Raising a lower bound for paired electrons, one operator at a time: 8 electrons in 7 orbitals of [H···H···SiH₃]⁻ with H1 1.48 Å from H2 and 1.50 Å from Si

The reacting complex [H···H···SiH₃]⁻, with H1 1.48 Å from H2 and 1.50 Å from Si, in a straight line. Bond lengths in Å: Si–H4, Si–H6 1.46. We keep 8 electrons in 7 localized RHF/def2-SVP orbitals, and freeze the other 12. Filled in the mean field: 1 = σ(Si–H6), 2 = σ(Si–H4), 3 = σ(H1–Si), 4 = s(H2). Empty: 5 = σ*(Si–H4), 6 = σ*(Si–H6), 7 = σ*(H1–Si).

We keep only the states in which every orbital is empty or holds a pair (seniority zero), so that each orbital is a pseudospin. Let b_p remove the pair from orbital p, and n_p = b_p†b_p. Operators on different orbitals commute, b_p b_p = 0 and b_p b_p† = 1 − n_p. Then H = Σ ε_p n_p + Σ_(p<q) [V_pq n_p n_q + K_pq (b_p†b_q + b_q†b_p)], where ε is the energy of a pair, V the repulsion of two pairs and K the exchange integral. It is defined by these rounded values, in millihartree, and any others are zero.
ε1 = −4095, ε2 = −4094, ε3 = −4459, ε4 = −2838, ε5 = −3098, ε6 = −3098, ε7 = −3130
V12 = 1050, V13 = 1089, V14 = 616, V15 = 1155, V16 = 1692, V17 = 1043, V23 = 1089, V24 = 616, V25 = 1691, V26 = 1155, V27 = 1043, V34 = 1061, V35 = 1192, V36 = 1192, V37 = 1739, V45 = 663, V46 = 663, V47 = 1139, V56 = 1219, V57 = 1120, V67 = 1120
K12 = 5, K13 = 7, K14 = 1, K15 = 16, K16 = 108, K17 = 12, K23 = 7, K24 = 1, K25 = 108, K26 = 16, K27 = 12, K34 = 11, K35 = 20, K36 = 20, K37 = 113, K45 = 2, K46 = 2, K47 = 44, K56 = 22, K57 = 16, K67 = 16

E₀ is the lowest energy of this H for 4 pairs. Leaving out states can only raise the energy, so a lower bound for this H is not one for the whole active space. ⟨H⟩ is linear in the moments, the expectation values of normal-ordered products. As H is real, we can take the state to be real, so that a product and its adjoint have the same moment. Minimizing ⟨H⟩ over all values of the moments that meet a chosen set of necessary conditions is a semidefinite program, and gives a lower bound (the moment or sum-of-squares hierarchy, or bootstrap).

The conditions that we impose are:
- Products of occupations have the moments of some probability distribution over determinants with 4 pairs. Any other moment has the box bounds ±0.5.
- The square O†O has ⟨O†O⟩ ≥ 0 for every real combination O of the operators in a chosen basis, so that their moment matrix ⟨A†B⟩ is positive semidefinite. The basis can hold products of b, b† and n on up to two orbitals. The matrix has a block for each change in the number of pairs: b (with nb), b† (with nb†), b†b (with 1, n and nn), bb and b†b†. A moment enters the program when it first appears in H or in a condition, so a larger basis can bring new unknowns. So we test a candidate on the known part of its matrix, leaving out the operators whose products with it are new moments.

This H is small enough to diagonalize, so we do that first. To make a trial state, we take the main kets of the exact lowest state, and optimize and round their amplitudes. This trial state, which we don't normalize, gives an upper bound. Its kets list the orbitals that hold a pair.
ψ = 100|1 2 3 4⟩ − 9|1 3 4 5⟩ − 9|2 3 4 6⟩ − 8|1 2 4 7⟩ − 3|1 2 3 7⟩ − |1 2 4 5⟩ − |1 2 4 6⟩ + |3 4 5 6⟩ + |1 4 5 7⟩ + |2 4 6 7⟩
Its energy is U ≈ −9994.810, and its correlation energy, counted from its first ket, is 30. The orbitals hold 1.98, 1.98, 1.99, 2.00, 0.02, 0.02 and 0.01 electrons. By the gap we mean U minus the lower bound, and by a gain or loss a rise or fall of the lower bound. We also use E₀ to judge our progress and decide when to stop.

We start with these operators in the basis:
Block b: b1, b2, b3, b4, b5, b6, b7
The bound is then −10013.72.

At each step we look for single operators or small groups that would rule out the current minimizer, and shortlist them, mainly by cheap estimates that use ψ. We try each candidate by solving again, and keep the one that raises the bound most per operator. Those that we show or work through are picked afterwards: the winner, and a sample that favours large gains and violations. Choices are made before rounding, and ties or very near ties are broken arbitrarily. Gains, losses and computed bounds follow from the rounded gaps, so a very small gain or loss shows as zero. Moments, matrix entries, weights and other diagnostics are each rounded from unrounded values, so they can disagree in the last digits, or show as zero when small. Numbers are computed in floating point unless they are called proved. Proved bounds are rounded outwards, and the windows between them come from the printed numbers, as do percentages. By the minimizer we mean the optimal moments, taken near their analytic centre if they aren't unique.

The dual solution is a certificate: it writes ⟨H⟩ as the bound plus nonnegative terms, such as weighted squares. A term's slack is its value in ψ, so the slacks add up to the gap and show where the bound, or ψ, falls short. In a tight certificate, an operator's square can therefore have a large weight only if the operator nearly annihilates ψ. A certificate's split into squares isn't unique, so squares that we quote in different places can come from different splits.

Step 1. The gap is 18.91. We try 28 candidates.
Terms with most slack, taking at most one from each block: the square of b7 + 0.46 b5 + 0.46 b6 + 0.32 b3 + … with weight 54 has 7.9; 13(0.5 + ⟨b3†b4⟩) has 6.5.
The off-diagonal moments that lower the minimizer's energy most, relative to ψ, are ⟨b3†b4⟩ = −0.5 (0.00 in ψ; coefficient 22 in ⟨H⟩, counting every term with this moment), ⟨b1†b3⟩ = −0.5 (0.00 in ψ; coefficient 14 in ⟨H⟩), ⟨b2†b3⟩ = −0.5 (0.00 in ψ; coefficient 14 in ⟨H⟩) and ⟨b1†b2⟩ = −0.48 (0.00 in ψ; coefficient 10 in ⟨H⟩).
As a check, we then solve for each operator not yet in block b, with these gains: n1b2 → 1.52; n1b3 → 3.07; n1b4 → 0.00; n1b5 → 0.00; n1b6 → 0.00; n1b7 → 0.03; n2b1 → 1.52; n2b3 → 3.07; n2b4 → 0.00; n2b5 → 0.00; n2b6 → 0.00; n2b7 → 0.03; n3b1 → 3.17; n3b2 → 3.17; n3b4 → 5.72; n3b5 → 0.04; n3b6 → 0.04; n3b7 → 0.14; n4b1 → 0.00; n4b2 → 0.00; n4b3 → 5.36; n4b5 → 0.00; n4b6 → 0.00; n4b7 → 0.00; n5b1 → 0.00; n5b2 → 0.00; n5b3 → 0.00; n5b4 → 0.00; n5b6 → 0.06; n5b7 → 0.00; n6b1 → 0.00; n6b2 → 0.00; n6b3 → 0.00; n6b4 → 0.00; n6b5 → 0.06; n6b7 → 0.00; n7b1 → 0.00; n7b2 → 0.00; n7b3 → 0.00; n7b4 → 0.00; n7b5 → 0.00; n7b6 → 0.00.
The best of these is also the best of our candidates. We keep n3b4. To see why n3b4 and b4 go together, note that n3b4|1 2 3 4⟩ = b4|1 2 3 4⟩. So this ket of ψ is annihilated by n3b4 − b4. Its square averages to 0.007 in ψ, against 1.0 for n3b4 alone. The new certificate has n3b4 in the square of b4 − n3b4 + 0.08 b3, with weight 86.

In tables, O combines the new operators, and perhaps some already in the basis, so that its square has a negative average at the minimizer.

Step 2. The gap is 13.19. We try 31 candidates, and show 8.
Terms with most slack: the square of b7 + 0.52 b5 + 0.52 b6 + 0.31 b3 + … with weight 57 has 7.6; 3.5(0.5 + ⟨b1†b3⟩) has 1.8.
Off the diagonal, the energy is lowered most by ⟨b1†b3⟩ = −0.5 (0.00 in ψ; coefficient 14 in ⟨H⟩), ⟨b2†b3⟩ = −0.5 (0.00 in ψ; coefficient 14 in ⟨H⟩) and ⟨b1†b2⟩ = −0.47 (0.00 in ψ; coefficient 10 in ⟨H⟩).
The minimizer has ⟨b1†b3⟩ = −0.5 (0.00 in ψ; coefficient 14 in ⟨H⟩), ⟨n1⟩ = 0.99, ⟨n3⟩ = 0.99 and ⟨n1n3⟩ = 0.99. For O = b1 − 0.9 n3b1 + 0.4 b3,
⟨O†O⟩ = ⟨n1⟩ + 0.81⟨n1n3⟩ + 0.16⟨n3⟩ − 1.8⟨n1n3⟩ + 0.8⟨b1†b3⟩ = 0.99 + 0.80 + 0.16 − 1.78 − 0.40 = −0.23, against 0.18 in ψ.
Adding n3b1 would bring in 4 new moments. It gains 3.11.
Other candidates:
add | O | ⟨O†O⟩ | in ψ | gain
b3†b2, n3 | b3†b2 + 0.4 n3 | −0.24 | 0.17 | 2.99
b3†b2, n3, n2n3 | b3†b2 + 0.8 n3 − 0.6 n2n3 | −0.76 | 0.052 | 3.35
n1b3 | b3 − 0.9 n1b3 + 0.4 b1 | −0.23 | 0.18 | 3.34
n2b1 | b1 − 0.9 n2b1 + 0.4 b2 | −0.21 | 0.18 | 1.39
n4b3 | b3 + b4 − n4b3 − 0.9 n3b4 | −0.13 | 0.022 | 0.77
b1†, b2†, b3† | b1† + b2† + b3† | −2.9 | 0.03 | 9.37
n2b3†, n3b2† | n2b3† + n3b2† | −1.0 | 0.02 | 3.35
We keep n1b3. Note that n1b3|1 2 3 4⟩ = b3|1 2 3 4⟩. So this ket of ψ is annihilated by n1b3 − b3. Its square averages to 0.008 in ψ, against 1.0 for n1b3 alone. The new certificate has n1b3 in the square of b3 − 0.94 n1b3 + 0.13 b1 + 0.13 b2 + …, with weight 32.

Step 3. The gap is 9.85. We try 31 candidates, and show 10.
(a) The minimizer has ⟨n1b2†b3⟩ = −0.5 (0.00 in ψ; coefficient 0 in ⟨H⟩), ⟨n2⟩ = 0.99, ⟨n1n3⟩ = 0.99 and ⟨n2n3⟩ = 0.99. For O = b2 − 0.9 n3b2 + 0.4 n1b3,
⟨O†O⟩ = ⟨n2⟩ + 0.81⟨n2n3⟩ + 0.16⟨n1n3⟩ − 1.8⟨n2n3⟩ + 0.8⟨n1b2†b3⟩ = 0.99 + 0.80 + 0.16 − 1.78 − 0.40 = −0.23, against 0.17 in ψ.
Adding n3b2 would bring in 4 new moments. It gains 3.30.
(b) The minimizer has ⟨n1n2n3⟩ = 0.99. For O = n1b3 − 0.9 n2b3 + 0.4 b2,
⟨O†O⟩ = ⟨n1n3⟩ + 0.81⟨n2n3⟩ + 0.16⟨n2⟩ − 1.8⟨n1n2n3⟩ + 0.8⟨n1b2†b3⟩ = 0.99 + 0.80 + 0.16 − 1.78 − 0.40 = −0.23, against 0.18 in ψ.
Adding n2b3 would bring in 5 new moments. It gains 3.57.
Gains from other candidates: the constant, b2†b1 and b3†b1 → 5.63; b2†b1 and b3†b1 → 3.89; n1b4 → 0.15; n2b1 → 1.76; n2b4 → 0.13; n4b1 → 0.12; b1†, b2† and n3b4† → 2.62; n1b2† and n1b3† → 3.89.
We keep n2b3. Note that n2b3|1 2 3 4⟩ = n1b3|1 2 3 4⟩. So this ket of ψ is annihilated by n2b3 − n1b3. Its square averages to 0.016 in ψ, against 1.0 for n2b3 alone. The new certificate has n2b3 in the square of n2b3 − 0.63 n1b3 − 0.37 b3 − 0.09 b2 + …, with weight 46.

Step 4. The gap is 6.28. We try 30 candidates, and show 6.
Off the diagonal, the energy is lowered most by ⟨b1†b2⟩ = −0.5 (0.00 in ψ; coefficient 10 in ⟨H⟩), ⟨b3†b4⟩ = −0.08 (0.00 in ψ; coefficient 22 in ⟨H⟩), ⟨b3†b7⟩ = −0.086 (−0.080 in ψ; coefficient 226 in ⟨H⟩) and ⟨b1†b4⟩ = −0.45 (0.00 in ψ; coefficient 2 in ⟨H⟩).
The minimizer has ⟨n2b1†b3⟩ = −0.079 (0.00 in ψ; coefficient 0 in ⟨H⟩), ⟨n1⟩ = 0.99, ⟨n1n3⟩ = 0.989, ⟨n2n3⟩ = 0.99 and ⟨n1n2n3⟩ = 0.99. For O = b1 + n2b3 − n3b1 − 0.9 n1b3,
⟨O†O⟩ = ⟨n1⟩ + ⟨n2n3⟩ + 1.81⟨n1n3⟩ + 2⟨n2b1†b3⟩ − 2⟨n1n3⟩ − 1.8⟨n1n2n3⟩ = 0.990 + 0.990 + 1.790 − 0.158 − 1.978 − 1.782 = −0.148, against 0.032 in ψ.
Adding n3b1 would bring in 4 new moments. It gains 0.32.
Other candidates:
add | O | ⟨O†O⟩ | in ψ | gain
1, b1†b2, n2 | b1†b2 − 0.6 n2 + 0.8 | −0.75 | 0.053 | 1.99
n1b2 | b2 − 0.9 n1b2 + 0.5 b1 | −0.24 | 0.27 | 1.92
n2b1 | b1 − 0.9 n2b1 + 0.5 b2 | −0.24 | 0.27 | 1.92
b1†, b2†, n3b4† | b1† + b2† + n3b4† | −2.8 | 0.02 | 2.57
n1b2†, n2b1† | n1b2† + n2b1† | −1.0 | 0.02 | 1.99
We keep n1b2. Note that n1b2|1 2 3 4⟩ = b2|1 2 3 4⟩. So this ket of ψ is annihilated by n1b2 − b2. Its square averages to 0.008 in ψ, against 1.0 for n1b2 alone. The new certificate has n1b2 in the square of n2b3 − 0.99 n1b3 − 0.88 n1b2 + 0.82 b2 + …, with weight 25.

Step 5. The gap is 4.36. We try 32 candidates.
Terms with most slack: the square of b7 + 0.51 b5 + 0.49 b6 + 0.42 b3 + … with weight 241 has 1.8.
Off the diagonal, the energy is lowered most by ⟨b3†b4⟩ = −0.08 (0.00 in ψ; coefficient 22 in ⟨H⟩), ⟨b3†b7⟩ = −0.086 (−0.080 in ψ; coefficient 226 in ⟨H⟩) and ⟨b1†b4⟩ = −0.50 (0.00 in ψ; coefficient 2 in ⟨H⟩).
As a check, we then solve for each operator not yet in block b, with these gains: n1b4 → 0.25; n1b5 → 0.04; n1b6 → 0.06; n1b7 → 0.00; n2b1 → 0.08; n2b4 → 0.29; n2b5 → 0.03; n2b6 → 0.00; n2b7 → 0.00; n3b1 → 0.22; n3b2 → 0.30; n3b5 → 0.06; n3b6 → 0.04; n3b7 → 0.00; n4b1 → 0.20; n4b2 → 0.22; n4b3 → 0.56; n4b5 → 0.07; n4b6 → 0.07; n4b7 → 0.18; n5b1 → 0.00; n5b2 → 0.00; n5b3 → 0.29; n5b4 → 0.00; n5b6 → 0.00; n5b7 → 0.00; n6b1 → 0.00; n6b2 → 0.07; n6b3 → 0.18; n6b4 → 0.00; n6b5 → 0.00; n6b7 → 0.00; n7b1 → 0.00; n7b2 → 0.00; n7b3 → 0.01; n7b4 → 0.45; n7b5 → 0.00; n7b6 → 0.00.
The best of these is also the best of our candidates. We keep n4b3.

If a square averages to −v at the minimizer, forcing it up to zero should raise the bound by about kv²/2, where k is its stiffness. A new operator often gains more than that, since it allows other squares too. One extra solve gives the stiffness of every square: 1/k = gᵀ(∇²Φ)⁻¹g, where g is the gradient of that average with respect to the independent moments, and Φ = −μ Σ log det is the interior-point solver's barrier, summed over the blocks and scalar inequalities, at the central path's point with μ = gap/200. These estimates can be a poor guide, so we leave them out at steps where box bounds account for much of the gap, and out of a step's table, or its set of worked examples, if that has an estimate far above the gap.

Step 6. The gap is 3.80. We try 30 candidates, and show 9.
The minimizer has ⟨b4†b6⟩ = 0.049 (0.00 in ψ; coefficient 4 in ⟨H⟩), ⟨n4⟩ = 0.99, ⟨n6⟩ = 0.0078 and ⟨n4n6⟩ = 0.0078. For O = b6 − 0.9 n4b6 − 0.05 b4,
⟨O†O⟩ = ⟨n6⟩ + 0.81⟨n4n6⟩ + 0.0025⟨n4⟩ − 1.8⟨n4n6⟩ − 0.1⟨b4†b6⟩ = 0.0078 + 0.0063 + 0.0025 − 0.0140 − 0.0049 = −0.0023, against 0.0026 in ψ.
Adding n4b6 would bring in 7 new moments, and give the enlarged matrix the lowest eigenvalue −0.0013, whose eigenvector's square has stiffness 88000, which suggests a gain of 0.07. It gains 0.07.
Other candidates:
add | lowest eigenvector of the enlarged matrix | eigenvalue −v | eigenvector's square in ψ | k | kv²/2 | gain
b2†b1, b4†b1 | 0.7 b2†b1 + 0.7 b4†b1 | −0.49 | 0.004 | 5.5 | 0.66 | 0.26
b3†b1, b7†b1 | b3†b1 + 0.09 b7†b1 | −0.0080 | 0.00030 | 49000 | 1.6 | 0.57
n1b4 | 0.7 n1b4 − 0.4 b4 − 0.4 n3b4 − 0.4 b1 + … | −0.16 | 0.17 | 18 | 0.23 | 0.25
n1b7, n3b7 | 0.6 n3b7 − 0.6 b7 − 0.6 n1b7 − 0.06 n1b3 + … | −0.0077 | 0.00038 | 48000 | 1.4 | 0.59
n2b4 | 0.7 n2b4 − 0.4 b4 − 0.4 n3b4 − 0.2 n1b2 + … | −0.16 | 0.18 | 12 | 0.15 | 0.28
n3b7 | 0.8 b7 − 0.5 n3b7 + 0.04 n2b3 + 0.03 n1b3 + … | −0.0049 | 0.00012 | 110000 | 1.3 | 0.57
n4b7 | 0.8 n4b7 + 0.5 b7 + 0.06 n4b3 + 0.06 b3 + … | −0.013 | 0.0002 | 18000 | 1.5 | 0.57
b3b4, b4b7 | b4b7 + 0.09 b3b4 | −0.0078 | 0.00008 | 46000 | 1.4 | 0.57
We keep n3b7. Note that n3b7|1 2 3 7⟩ = n3b4|1 2 3 4⟩. These kets have amplitudes −3 and 100 in ψ, so they cancel in n3b7 + 0.03 n3b4. Its square averages to 0.000014 in ψ, against 0.00088 for n3b7 alone. The new certificate has n3b7 in the square of n3b7 − 0.53 b7 − 0.03 n2b3 + 0.03 n3b4 + …, with weight 1756.

Step 7. The gap is 3.23. We try 29 candidates, and show 10.
Terms with most slack: the square of b7 + 0.65 b5 + 0.56 b3 + 0.56 b6 + … with weight 185 has 1.4.
(a) The minimizer has ⟨n1b2†b4⟩ = −0.5 (0.00 in ψ; coefficient 0 in ⟨H⟩), ⟨n1⟩ = 0.99, ⟨n1n2⟩ = 0.99 and ⟨n1n4⟩ = 0.99. For O = n1b2† + n1b4†,
⟨O†O⟩ = [⟨n1⟩ − ⟨n1n2⟩] + [⟨n1⟩ − ⟨n1n4⟩] + 2⟨n1b2†b4⟩ = 0.00 + 0.00 − 1.00 = −1.00, against 0.01 in ψ.
Adding n1b2† and n1b4† would give eigenvalue −0.50 and stiffness 5.6, so we expect 0.70. They gain 0.29.
(b) The minimizer has ⟨b1†b4⟩ = −0.5 (0.00 in ψ; coefficient 2 in ⟨H⟩), ⟨b2†b4⟩ = −0.49 (0.00 in ψ; coefficient 2 in ⟨H⟩), ⟨n2⟩ = 0.99, ⟨n4⟩ = 1.00 and ⟨b1†b2⟩ = −0.04. For O = b4† + 0.7 b1† + 0.7 b2†,
⟨O†O⟩ = [1 − ⟨n4⟩] + 0.49[1 − ⟨n1⟩] + 0.49[1 − ⟨n2⟩] + 1.4⟨b1†b4⟩ + 1.4⟨b2†b4⟩ + 0.98⟨b1†b2⟩ = 0.00 + 0.00 + 0.00 − 0.70 − 0.69 − 0.04 = −1.43, against 0.01 in ψ.
Adding b1†, b2† and b4† would give eigenvalue −0.72 and stiffness 7.1, so we expect 1.8. They gain 0.73.
(c) The minimizer has ⟨n2n4⟩ = 0.99. For O = b4 − 0.9 n2b4 + 0.5 n1b2,
⟨O†O⟩ = ⟨n4⟩ + 0.81⟨n2n4⟩ + 0.25⟨n1n2⟩ − 1.8⟨n2n4⟩ + ⟨n1b2†b4⟩ = 1.00 + 0.80 + 0.25 − 1.78 − 0.50 = −0.23, against 0.26 in ψ.
Adding n2b4 would bring in 6 new moments, and give eigenvalue −0.15 and stiffness 13, so we expect 0.15. It gains 0.29.
Gains from other candidates: the constant, b2†b1 and b4†b1 → 0.60; b2†b1 and b4†b1 → 0.29; n3b1 → 0.25; n3b2 → 0.33; n4b2 → 0.25; b1†, b2† and n1b4† → 0.68; b1†, n1b2† and n1b4† → 0.68.
We keep n3b2.

Step 8. The gap is 2.902. We try 30 candidates, and show 12.
(a) The minimizer has ⟨n1n3b2†b4⟩ = −0.50 (0.00 in ψ; coefficient 0 in ⟨H⟩), ⟨n1n2⟩ = 0.99, ⟨n2n4⟩ = 0.99, ⟨n3n4⟩ = 0.99 and ⟨n2n3n4⟩ = 0.99. For O = n3b4 − 0.9 n2b4 + 0.5 n1b2,
⟨O†O⟩ = ⟨n3n4⟩ + 0.81⟨n2n4⟩ + 0.25⟨n1n2⟩ − 1.8⟨n2n3n4⟩ + ⟨n1n3b2†b4⟩ = 0.99 + 0.80 + 0.25 − 1.78 − 0.50 = −0.24, against 0.27 in ψ.
Adding n2b4 would bring in 6 new moments, and give eigenvalue −0.16 and stiffness 23, so we expect 0.29. It gains 0.371.
(b) The minimizer has ⟨n1b2†b4⟩ = −0.5 (0.00 in ψ; coefficient 0 in ⟨H⟩), ⟨n1⟩ = 0.99 and ⟨n1n4⟩ = 0.99. For O = b2†b1 + b4†b1,
⟨O†O⟩ = [⟨n1⟩ − ⟨n1n2⟩] + [⟨n1⟩ − ⟨n1n4⟩] + 2⟨n1b2†b4⟩ = 0.00 + 0.00 − 1.00 = −1.00, against 0.01 in ψ.
Adding b2†b1 and b4†b1 would give eigenvalue −0.50 and stiffness 11, so we expect 1.4. They gain 0.402.
Gains from other candidates: b1†b3, b2†b3 and b4†b3 → 0.699; n1b4 → 0.296; n2b1 → 0.178; n4b1 → 0.286; n4b2 → 0.363; b1†, b2† and n1b4† → 0.830; b1†, b4† and n1b2† → 0.845; b1†, n1b2† and n1b4† → 0.845; b1†, n1b4† and n3b2† → 0.732; n1b2† and n2b4† → 0.402.
We keep n2b4.

Step 9. The gap is 2.531. We try 29 candidates, and show 9.
(a) The minimizer has ⟨b1†b4⟩ = −0.5 (0.00 in ψ; coefficient 2 in ⟨H⟩), ⟨n1⟩ = 0.99, ⟨n4⟩ = 1.00 and ⟨n1n4⟩ = 0.99. For O = n1b4† + n4b1†,
⟨O†O⟩ = [⟨n1⟩ − ⟨n1n4⟩] + [⟨n4⟩ − ⟨n1n4⟩] + 2⟨b1†b4⟩ = 0.00 + 0.01 − 1.00 = −0.99, against 0.01 in ψ.
Adding n1b4† and n4b1† would give eigenvalue −0.50 and stiffness 6.6, so we expect 0.83. They gain 0.297.
(b) The minimizer has ⟨n4b1†b3⟩ = −0.076 (0.00 in ψ; coefficient 0 in ⟨H⟩), ⟨n1n3⟩ = 0.986, ⟨n3n4⟩ = 0.99 and ⟨n1n3n4⟩ = 0.985. For O = b1 − n1b3 − n3b1 + n4b3,
⟨O†O⟩ = ⟨n1⟩ + 2⟨n1n3⟩ + ⟨n3n4⟩ − 2⟨n1n3⟩ + 2⟨n4b1†b3⟩ − 2⟨n1n3n4⟩ = 0.990 + 1.972 + 0.990 − 1.972 − 0.152 − 1.970 = −0.142, against 0.017 in ψ.
Adding n3b1 would bring in the new moments ⟨n3b1†b5⟩, ⟨n3b1†b6⟩ and ⟨n2n3b1†b4⟩, and give eigenvalue −0.046 and stiffness 610, so we expect 0.65. It gains 0.346.
Gains from other candidates: b1†b2 and b4†b2 → 0.295; b4†b1, n4 and n1n4 → 0.297; n1b4 → 0.311; n2b7 → 0.028; n4b1 → 0.274; b1† and n1b3† → 0.325; n1b3† and n3b1† → 0.331.
We keep n3b1.

Step 10. The gap is 2.185. We try 27 candidates, and show 8.
Terms with most slack: the square of n3b7 + 0.71 b5 − 0.44 n1b2 + 0.43 b2 + … with weight 191 has 0.7; 0.76(0.5 + ⟨b1†b4⟩) has 0.38.
Off the diagonal, the energy is lowered most by ⟨b3†b7⟩ = −0.086 (−0.080 in ψ; coefficient 226 in ⟨H⟩), ⟨b1†b4⟩ = −0.5 (0.00 in ψ; coefficient 2 in ⟨H⟩), ⟨b1†b2⟩ = −0.033 (0.000 in ψ; coefficient 10 in ⟨H⟩) and ⟨b2†b6⟩ = −0.008 (0.000 in ψ; coefficient 32 in ⟨H⟩).
add | eigenvector | −v | in ψ | k | kv²/2 | gain
b1†b3, b4†b3 | 0.7 b1†b3 + 0.7 b4†b3 | −0.50 | 0.004 | 13 | 1.6 | 0.402
n1b4 | 0.8 n1b4 − 0.3 n3b4 − 0.3 n2b4 − 0.3 b4 + … | −0.19 | 0.21 | 21 | 0.38 | 0.390
n2b1 | 0.6 n2b1 + 0.6 n1b2 − 0.3 b1 − 0.3 b2 + … | −0.021 | 0.0071 | 480 | 0.11 | 0.090
n4b1 | 0.7 n4b1 − 0.4 b1 − 0.4 n3b1 − 0.1 n3b4 + … | −0.18 | 0.19 | 26 | 0.42 | 0.372
b4†, n3b1† | 0.7 b4† + 0.7 n3b1† | −0.50 | 0.004 | 13 | 1.6 | 0.402
n3b1†, n1b4† | 0.7 n3b1† + 0.7 n1b4† | −0.50 | 0.004 | 13 | 1.6 | 0.402
n3b1†, n1b4†, n2b4† | 0.7 n3b1† + 0.5 n1b4† + 0.5 n2b4† | −0.70 | 0.005 | 6.8 | 1.7 | 0.402
n4b1†, n3b4† | 0.7 n3b4† + 0.7 n4b1† | −0.50 | 0.004 | 13 | 1.6 | 0.400
We keep n1b4. The new certificate has n1b4 in the square of b2 − 0.89 n1b2 + 0.46 n3b4 − 0.28 n1b4 + …, with weight 29.

Step 11. The gap is 1.795. We try 28 candidates, and show 11.
(a) The minimizer has ⟨n1n3b2†b4⟩ = −0.043 (0.00 in ψ; coefficient 0 in ⟨H⟩), ⟨n1n4⟩ = 0.99, ⟨n2n3⟩ = 0.99, ⟨n2n4⟩ = 0.991, ⟨n1n2n4⟩ = 0.989 and ⟨n2n3n4⟩ = 0.990. For O = n1b4 − n2b4 + n3b2 − n4b2,
⟨O†O⟩ = ⟨n1n4⟩ + 2⟨n2n4⟩ + ⟨n2n3⟩ − 2⟨n1n2n4⟩ + 2⟨n1n3b2†b4⟩ − 2⟨n2n3n4⟩ = 0.990 + 1.982 + 0.990 − 1.978 − 0.086 − 1.980 = −0.082, against 0.023 in ψ.
Adding n4b2 would bring in 6 new moments, and give eigenvalue −0.031 and stiffness 83, so we expect 0.040. It gains 0.024.
(b) The minimizer has ⟨n2n7⟩ = 0.0027 (0.007 in ψ), ⟨n7⟩ = 0.009 and ⟨n2b3†b7⟩ = −0.086. For O = n2b7 + 0.5 b7 + 0.1 n2b3,
⟨O†O⟩ = ⟨n2n7⟩ + 0.25⟨n7⟩ + 0.01⟨n2n3⟩ + ⟨n2n7⟩ + 0.3⟨n2b3†b7⟩ = 0.0027 + 0.0023 + 0.0099 + 0.0027 − 0.0258 = −0.0082, against 0.0024 in ψ.
Adding n2b7 would bring in 7 new moments, and give eigenvalue −0.010 and stiffness 5200, so we expect 0.26. It gains 0.159.
Gains from other candidates: b2†b1, n3 and b5†b1 → 0.376; b3†b2 and b7†b2 → 0.156; n1b5 → 0.140; n2b1 → 0.134; n3b5 → 0.148; n4b5 → 0.027; n4b6 → 0.019; n1b2†, n3b1† and n3b4† → 0.149; n2b3† and n2b7† → 0.156.
We keep n2b7. The new certificate has n2b7 in the square of n2b7 − 0.34 b7 − 0.32 n3b7 + 0.21 b4 + …, with weight 118.

Step 12. The gap is 1.636. We try 29 candidates, and show 9.
Terms with most slack: the square of b5 + 0.72 b7 + 0.43 n3b7 + 0.33 b2 + … with weight 193 has 0.62.
Off the diagonal, the energy is lowered most by ⟨b3†b7⟩ = −0.085 (−0.080 in ψ; coefficient 226 in ⟨H⟩), ⟨b1†b2⟩ = −0.06 (0.00 in ψ; coefficient 10 in ⟨H⟩) and ⟨b4†b7⟩ = −0.034 (−0.029 in ψ; coefficient 88 in ⟨H⟩).
add | eigenvector | −v | in ψ | k | kv²/2 | gain
b1†b3, b2†b3 | 0.7 b1†b3 + 0.7 b2†b3 | −0.054 | 0.0080 | 150 | 0.22 | 0.146
b2†b1, n3, b5†b1 | b2†b1 + 0.09 b5†b1 + 0.06 n3 | −0.0073 | 0.0038 | 24000 | 0.64 | 0.261
n1b5 | 0.8 n1b5 + 0.5 b5 + 0.06 b2 + 0.06 n1b2 + … | −0.0060 | 0.00016 | 3300 | 0.059 | 0.038
n2b1 | 0.6 n2b1 + 0.4 n1b2 − 0.3 b1 − 0.3 n3b1 + … | −0.060 | 0.010 | 120 | 0.22 | 0.242
n4b1 | 0.6 n4b1 + 0.4 n1b4 − 0.4 b4 − 0.3 n3b4 + … | −0.050 | 0.0053 | 63 | 0.079 | 0.040
n4b2 | 0.6 n4b2 + 0.6 n2b4 − 0.2 n1b4 − 0.2 n1b2 + … | −0.045 | 0.0062 | 73 | 0.074 | 0.064
n1b2†, n2b1† | 0.7 n1b2† + 0.7 n2b1† | −0.057 | 0.0080 | 190 | 0.31 | 0.160
n1b2†, n3b1†, n1b4† | 0.6 n1b4† + 0.6 n3b1† + 0.6 n1b2† | −0.13 | 0.005 | 73 | 0.62 | 0.271
n1b2†, n3b1†, n3b4† | 0.6 n3b4† + 0.6 n3b1† + 0.6 n1b2† | −0.13 | 0.005 | 70 | 0.59 | 0.271
We keep n2b1.

Step 13. The gap is 1.394. We try 28 candidates.
As a check, we then solve for each operator not yet in block b, with these gains: n1b5 → 0.083; n1b6 → 0.034; n1b7 → 0.025; n2b5 → 0.031; n2b6 → 0.083; n3b5 → 0.018; n3b6 → 0.019; n4b1 → 0.023; n4b2 → 0.028; n4b5 → 0.019; n4b6 → 0.018; n4b7 → 0.000; n5b1 → 0.001; n5b2 → 0.000; n5b3 → 0.023; n5b4 → 0.026; n5b6 → 0.000; n5b7 → 0.005; n6b1 → 0.000; n6b2 → 0.001; n6b3 → 0.007; n6b4 → 0.022; n6b5 → 0.000; n6b7 → 0.000; n7b1 → 0.001; n7b2 → 0.013; n7b3 → 0.000; n7b4 → 0.000; n7b5 → 0.000; n7b6 → 0.000.
The best of these is also the best of our candidates. We keep n1b5. The new certificate has n1b5 in the square of n1b5 − 0.49 b5 + 0.09 n1b2 − 0.04 b2 + …, with weight 1751.

Step 14. The gap is 1.311. We try 30 candidates, and show 11.
(a) The minimizer has ⟨n3b2†b4⟩ = −0.09 (0.00 in ψ; coefficient 0 in ⟨H⟩), ⟨n3b1†b4⟩ = −0.07 (0.00 in ψ; coefficient 0 in ⟨H⟩), ⟨n3⟩ = 0.99, ⟨n1n3⟩ = 0.99, ⟨n2n3⟩ = 0.99, ⟨n3n4⟩ = 0.99 and ⟨n3b1†b2⟩ = 0.00. For O = b4†b3 + 0.8 b2†b3 + 0.6 b1†b3,
⟨O†O⟩ = [⟨n3⟩ − ⟨n3n4⟩] + 0.64[⟨n3⟩ − ⟨n2n3⟩] + 0.36[⟨n3⟩ − ⟨n1n3⟩] + 1.6⟨n3b2†b4⟩ + 1.2⟨n3b1†b4⟩ + 0.96⟨n3b1†b2⟩ = 0.00 + 0.00 + 0.00 − 0.14 − 0.08 + 0.00 = −0.22, against 0.009 in ψ.
Adding b1†b3, b2†b3 and b4†b3 would give eigenvalue −0.11 and stiffness 65, so we expect 0.39. They gain 0.123.
(b) The minimizer has ⟨n1b4†b5⟩ = 0.0063 (0.000 in ψ; coefficient 0 in ⟨H⟩), ⟨n4⟩ = 0.9987, ⟨n1n5⟩ = 0.007, ⟨n2n4⟩ = 0.9911, ⟨n4n5⟩ = 0.0076, ⟨n2n4n5⟩ = 0 and ⟨n1n2b4†b5⟩ = −0.0011. For O = b4 − n2b4 − 0.8 n1b5 − 0.8 n5b4,
⟨O†O⟩ = ⟨n4⟩ + ⟨n2n4⟩ + 0.64⟨n1n5⟩ + 0.64⟨n4n5⟩ − 2⟨n2n4⟩ − 1.6⟨n1b4†b5⟩ − 1.6⟨n4n5⟩ + 1.6⟨n1n2b4†b5⟩ + 1.6⟨n2n4n5⟩ = 1.9991 (diagonal) − 2.0062 (cross terms) = −0.0071, against 0.0056 in ψ.
Adding n5b4 would bring in 13 new moments, and give eigenvalue −0.0025 and stiffness 20000, so we expect 0.063. It gains 0.074.
Gains from other candidates: n3b6 → 0.029; n4b1 → 0.049; n4b2 → 0.072; n4b5 → 0.074; n5b3 → 0.017; b2†, b4† and n3b1† → 0.122; b2†, n3b1† and n1b4† → 0.122; n2b4† and n4b2† → 0.072; b2†b4† and b2†b5† → 0.074.
We keep n5b4.

Step 15. The gap is 1.237. We try 27 candidates, and show 9.
(a) The minimizer has ⟨n3b1†b4⟩ = −0.069 (0.00 in ψ; coefficient 0 in ⟨H⟩), ⟨n1⟩ = 0.99, ⟨n1n4⟩ = 0.991, ⟨n3n4⟩ = 0.99 and ⟨n1n3n4⟩ = 0.988. For O = b1 + n3b4 − n4b1 − 0.9 n1b4,
⟨O†O⟩ = ⟨n1⟩ + ⟨n3n4⟩ + 1.81⟨n1n4⟩ + 2⟨n3b1†b4⟩ − 2⟨n1n4⟩ − 1.8⟨n1n3n4⟩ = 0.990 + 0.990 + 1.794 − 0.138 − 1.982 − 1.778 = −0.124, against 0.024 in ψ.
Adding n4b1 would bring in 7 new moments, and give eigenvalue −0.050 and stiffness 100, so we expect 0.13. It gains 0.050.
(b) The minimizer has ⟨n3⟩ = 0.99, ⟨n4⟩ = 1.00 and ⟨n1n3⟩ = 0.99. For O = b4† + n3b1†,
⟨O†O⟩ = [1 − ⟨n4⟩] + [⟨n3⟩ − ⟨n1n3⟩] + 2⟨n3b1†b4⟩ = 0.000 + 0.000 − 0.138 = −0.138, against 0.009 in ψ.
Adding b4† and n3b1† would give eigenvalue −0.067 and stiffness 65, so we expect 0.15. They gain 0.049.
(c) The minimizer has ⟨n3b1†b4⟩ = −0.07 (0.00 in ψ; coefficient 0 in ⟨H⟩). For A = n3b1† and B = n1b4†,
⟨A†A⟩ = ⟨n3⟩ − ⟨n1n3⟩ = 0.00
⟨A†B⟩ = ⟨n3b1†b4⟩ = −0.069, ⟨B†B⟩ = ⟨n1⟩ − ⟨n1n4⟩ = 0.00
So O = A + B has ⟨O†O⟩ = −0.14, against 0.009 in ψ.
Adding n3b1† and n1b4† would give eigenvalue −0.067 and stiffness 66, so we expect 0.15. They gain 0.049.
Gains from other candidates: b3†b1, b4†b1 and b7†b1 → 0.112; n1b7 → 0.033; n3b6 → 0.029; n4b6 → 0.048; n6b4 → 0.049; b1†b4† and b1†b6† → 0.050.
We keep n4b1.

With 15 operators added, the bound is −9995.997 and the gap is 1.187. We stop here to keep the program small.

Gains from completing one block: b†b → 0.688; b → 0.474; b† → 0.688; bb → 0.226; b†b† → 0.264.
Putting every allowed operator into the basis would leave a gap of 0.499.

To see which of the first 14 choices still matter, we take each out of the final basis in turn:
operators | gain when added | loss if removed now
n3b4 | 5.72 | 0.226
n1b3 | 3.34 | 0.601
n2b3 | 3.57 | 0.350
n1b2 | 1.92 | 0.330
n4b3 | 0.56 | 1.113
n3b7 | 0.57 | 0.450
n3b2 | 0.33 | 0.704
n2b4 | 0.371 | 0.432
n3b1 | 0.346 | 0.599
n1b4 | 0.390 | 0.041
n2b7 | 0.159 | 0.030
n2b1 | 0.242 | 0.311
n1b5 | 0.083 | 0.142
n5b4 | 0.074 | 0.075

A cheaper search takes the candidate with the highest score per operator at each step, without trying the others. Let −v be the lowest eigenvalue that the candidate's block would have at the minimizer, and s the average in ψ of that eigenvector's square. From the same start, each score picks up to 13 operators, and stops sooner if it finds no candidate that fits. These are its picks, and the gap after each:
By the violation v: b1†, b2† and b3† → 9.74; b4† → 1.931; b7† → 1.602; n1b2† and n2b1† → 1.574; n1b2 → 1.572; b5† → 1.044; b6† → 0.939; n3b4† → 0.925; n3b4 → 0.918; n7b4† → 0.915.
By the relative violation v/(v + s): n3b7 → 18.77; n4b7 → 18.74; n3b4 → 12.47; n4b2 → 12.47; n4b3 → 12.19; n2b4 → 12.19; n1b3 → 8.61; n1b7 → 8.55; n3b1 → 8.19; n1b6 → 8.17; n6b3 → 8.15; n3b6 → 8.14; n5b4 → 8.14.
By their product v²/(v + s): b1†, b2† and b3† → 9.74; b4† → 1.931; b7† → 1.602; b5† → 1.540; b6† → 1.442; n1b3† and n3b1† → 1.351; n1b3 → 1.055; n1b2† and n2b1† → 1.027; n2b1 → 0.936.
The search above left 1.311 after 13 operators.

The sum-of-squares certificate for the conditions that we chose, rounded to rational numbers and verified in exact arithmetic, proves E₀ ≥ −9995.998. These are some of its main squares:
weight | operator | slack
1849 | n2b7 − 0.49 b7 + 0.08 n2b3 − 0.04 b3 + … | 0.13
1249 | b6 + 0.09 b1 + … | 0.24
1219 | b5 − 0.32 n1b5 + 0.09 b2 − 0.03 n1b2 + … | 0.21
833 | b7 + 0.09 b3 + 0.03 b4 − 0.03 n3b7 + … | 0.21
686 | n1b5 + 0.09 n1b2 + … | 0.04
369 | b4 − 0.99 n2b4 − 0.99 n5b4 + … | 0.04

With the trial state, we have proved −9995.998 ≤ E₀ ≤ −9994.810, a window of 1.188, or 4.0% of ψ's correlation energy. Our earlier diagonalization gave E₀ ≈ −9995.309, so the lower bound is off by 0.689 and the upper by 0.499.